Lowest level of a polyomino of 14 squares with repulsive and attractive walls

· · A B ·
· · C D E
F G H I J
K L M N ·

In the union of these 14 unit squares, a particle has the energy ∫|∇ψ|² + ∮αψ², so that ∂ψ/∂n + αψ = 0 on the boundary. Here α = −1 along the top of FG and the left of AC; and α = 0.5 on every other wall. Bound the lowest eigenvalue λ, in the continuum, and decide its sign. How does λ respond to a change of one wall?

Bounds are rounded outwards (lower ones down, upper ones up). Gaps come from the printed numbers.

A constant ψ gives λ ≤ (0.5×14 − 1×4)/14 = 3/14. Along a straight run of squares, the energy per unit probability is at least the lowest level of an interval with the same length and end coefficients.

direction | runs | length | α at the ends | level ≥
along x | AB | 2 | −1, 0.5 | −1.0240
along x | CDE | 3 | −1, 0.5 | −1.0033
along x | FGHIJ | 5 | 0.5, 0.5 | 0.1386
along x | KLMN | 4 | 0.5, 0.5 | 0.1850
along y | ACHM, BDIN | 4 | 0.5, 0.5 | 0.1850
along y | EJ | 2 | 0.5, 0.5 | 0.4267
along y | FK, GL | 2 | −1, 0.5 | −1.0240

No square's two runs are cheaper than F's, so slicing gives λ ≥ −0.8854.

From above, try a piecewise bilinear ψ with these corner values:

 ·  · 15  5  3  ·
 ·  · 19  7  3  1
15 19 14  6  3  1
 6  7  6  4  2  1
 3  3  3  2  1  ·

Summed over A to N, ∫|∇ψ|² = (784 + 64 + 670 + 76 + 24 + 708 + 670 + 336 + 52 + 16 + 76 + 76 + 52 + 28)/6 = 1816/3 and ∫ψ² = (5152 + 760 + 5092 + 850 + 156 + 5322 + 5092 + 2184 + 532 + 118 + 850 + 850 + 532 + 196)/36 = 13843/18. The integral of ψ² is 3388/3 where α = −1 and 928/3 where α = 0.5. So λ ≤ −6648/13843 ≤ −0.4802.

Hersch's method gives each shared edge its own number p, and adds p∫ψ² over that edge to the energy on one side and −p∫ψ² on the other, which changes nothing in total. Each square then separates into intervals with these Robin coefficients at their ends (α at walls), and λ is at least the lowest square's level. The table gives each interval's two coefficients and its ground state, with rounded constants and coordinates measured within the square, and adds up the exact levels, each rounded down.

square | x ends: ground state | y ends: ground state | level ≥
A | (−1, 0.949): cosh(1.01(1−x) + 1.8) | (0.016, 0.5): cos(0.667y − 0.024) | −1.0163 + 0.4450 = −0.5713
B | (−0.949, 0.5): cosh(1.04(1−x) + 0.53) | (0.068, 0.5): cos(0.709y − 0.096) | −1.0738 + 0.5033 = −0.5705
C | (−1, 0.892): cosh(1.02(1−x) + 1.4) | (0.579, −0.016): cos(0.681y − 0.70) | −1.0350 + 0.4638 = −0.5712
D | (−0.892, 1.002): sinh(0.870(1−x) + 1.3) | (0.288, −0.068): cos(0.432y − 0.59) | −0.7574 + 0.1865 = −0.5709
E | (−1.002, 0.5): cosh(1.09(1−x) + 0.50) | (0.174, 0.5): cos(0.785y − 0.22) | −1.1876 + 0.6164 = −0.5712
F | (0.5, 0.026): cos(0.676x − 0.64) | (0.916, −1): cosh(1.01y + 1.5) | 0.4564 − 1.0270 = −0.5706
G | (−0.026, 0.622): cos(0.694x + 0.037) | (0.841, −1): cosh(1.03y + 1.2) | 0.4810 − 1.0523 = −0.5713
H | (−0.622, 0.788): sinh(0.554(1−x) + 0.87) | (0.723, −0.579): sinh(0.512y + 0.88) | −0.3075 − 0.2623 = −0.5698
I | (−0.788, 0.806): sinh(0.783(1−x) + 2.1) | (0.469, −0.288): sin(0.208y + 0.42) | −0.6136 + 0.0433 = −0.5703
J | (−0.806, 0.5): cosh(0.886(1−x) + 0.64) | (0.5, −0.174): cos(0.464y − 0.82) | −0.7852 + 0.2152 = −0.5700
K | (0.5, 0.007): cos(0.659x − 0.65) | (0.5, −0.916): cosh(1.00y + 0.55) | 0.4347 − 1.0049 = −0.5702
L | (−0.007, 0.323): cos(0.532x + 0.013) | (0.5, −0.841): cosh(0.924y + 0.61) | 0.2833 − 0.8534 = −0.5701
M | (−0.323, 0.573): sin(0.245(1−x) + 0.40) | (0.5, −0.723): cosh(0.793y + 0.74) | 0.0599 − 0.6295 = −0.5696
N | (−0.573, 0.5): cosh(0.607(1−x) + 1.2) | (0.5, −0.469): sinh(0.449y + 1.5) | −0.3683 − 0.2015 = −0.5698

Hence λ ≥ −0.5713, set by A and G. Subdividing tightens this. Each row below uses the optimal p on its grid for the lower bound, and Rayleigh–Ritz with piecewise biquadratic functions for the upper one. The best trial state's kinetic energy is 0.965. Graded parts grow as 1:3:5:… from both ends.

parts per side | numbers p | functions | lower | upper | gap/kinetic energy | time
1 | 19 | 75 | −0.5708 | −0.5657 | 0.53% | 10 ms
2 equal | 94 | 261 | −0.5685 | −0.5671 | 0.15% | 20 ms
4 graded | 412 | 969 | −0.56768 | −0.56725 | 0.045% | 60 ms
8 graded | 1720 | 3729 | −0.56740 | −0.56728 | 0.012% | 0.3 s
16 graded | 7024 | 14625 | −0.567316 | −0.567288 | 0.0029% | 0.8 s

The attraction pulls λ below zero, which the bilinear trial state is the first to prove.

With a single wall changed, the same two methods give these enclosures of λ, for seven of the ten walls.

wall | α | lower | upper
top of FG | −1 → 0 | −0.3776 | −0.3768
left of AC | −1 → 0 | −0.3897 | −0.3889
bottom of KLMN | 0.5 → 0 | −0.6000 | −0.5998
right of B | 0.5 → 0 | −0.5754 | −0.5753
top of AB | 0.5 → 0 | −0.7262 | −0.7260
top of E | 0.5 → 0 | −0.5699 | −0.5698
left of FK | 0.5 → 0 | −0.7347 | −0.7345